Quantum Max Cut on a fan of 4 triangles, with weights

On 6 qubits, hᵢⱼ = (1 − SWAPᵢⱼ)/2 projects on a singlet. Bound the top eigenvalue λ of Σ w hᵢⱼ over the 9 edges:
w = 3 on 2–3, 3–4
w = 2 on 1–2, 2–6, 4–5, 4–6
w = 1 on 1–6, 3–6, 5–6

Bounds are rounded outwards (lower ones down, upper ones up). Percentages come from the printed bounds, and the share of λ that the matching achieves is rounded down.

Any state's score bounds λ from below. A maximum cut, {1,3,5,6} | {2,4}, misses 1–6, 3–6, 5–6, and scores 14/2 as a product state. Singlets on the matching 1–6, 2–3, 4–5 leave 1/4 on the other edges, and score 6 + 11/4 = 8.75.

From above, a star of d edges has Σh ≤ (d+1)/2, so the positive parts of 2⟨h⟩ − 1 form a fractional matching. Its dual, yᵢ + yⱼ ≥ w with y = 2 on {2,4} and 1 on {3,6} (0 elsewhere), gives λ ≤ (17 + 6)/2 = 11.5.

Squares of Hermitian operators are nonnegative, and expand by h² = h and {hᵢⱼ, hᵢₖ} = (hᵢⱼ + hᵢₖ − hⱼₖ)/2. Images are under (1 5)(2 4).
  (6 − 3(h₁₂ + h₂₆) − 4h₂₃)² = 36 − 16.5(h₁₂ + h₂₆) − 20h₂₃ − 6(h₁₃ + h₃₆) − 4.5h₁₆, weight 12, 2 images
  (3 − 2(h₂₃ + h₃₄))² = 9 − 6(h₂₃ + h₃₄) − 2h₂₄, weight 32
  (3 − 2(h₁₂ + h₁₆ + h₂₆))² = 9 − 6(h₁₂ + h₁₆ + h₂₆), weight 15, 2 images
The weighted sum is ≥ 0, with constant 2×12×36 + 32×9 + 2×15×9 = 1422. Dropping non-edges, each coefficient of −h should reach 144w:
  1–2, 4–5: 12×16.5 + 15×6 = 288
  1–6, 5–6: 12×4.5 + 15×6 = 144
  2–3, 3–4: 12×20 + 32×6 = 432
  2–6, 4–6: 12×16.5 + 15×6 = 288
  3–6: 2×12×6 = 144
So λ ≤ 1422/144 = 9.875.

Diagonalization certifies 9.33382 ≤ λ ≤ 9.33383. Measured from the lower end, the stars are 23% off and these squares 5.8%. At level k of a hierarchy, a semidefinite program finds the best sum of squares of degree-k polynomials in Paulis or swaps:
  Pauli level 1 (9 moments): λ ≤ 12.5902, 35% off
  swap level 1 (34 moments): λ ≤ 9.5178, 2.0% off
  Pauli level 2 (34 moments): λ ≤ 9.4087, 0.80% off
  swap level 2 (43 moments, 0.1 s): λ ≤ 9.33383, <0.001% off

Uncertified ⟨h⟩ at swap level 1 (in brackets, the top eigenstate), for one edge of each symmetry class: 0.61 (0.55) on 1–2, 0.29 (0.07) on 1–6, 0.70 (0.70) on 2–3, 0.53 (0.70) on 2–6, 0.18 (0.0001) on 3–6. The relaxation puts 4.015 on the 10 pairs within {1,2,3,4,6}, where a total spin ≥ 1/2 allows (5 − 1)(5 + 3)/8 = 4. That constraint with its symmetry images gains almost nothing.

Total spin 3 scores 0. For each lower total spin S, the top eigenvalue, and its bound from swap level 1 with ⟨hS²⟩ = S(S+1)⟨h⟩ imposed:
  S = 2, irrep [5,1], dimension 6 − 1 = 5: x/2 ≈ 5.902, where x³ − 24x² + 177x − 390 = 0; bound 5.903
  S = 1, irrep [4,2], dimension 15 − 6 = 9: 9.334; bound 9.377
  S = 0, irrep [3,3], dimension 20 − 15 = 5: x/2 ≈ 9.273, where x³ − 40x² + 504x − 1968 = 0; bound 9.294
Only S = 1 has a bound reaching λ.

By the printed squares alone, the matching achieves 8.75/9.875 ≥ 88.6% of λ.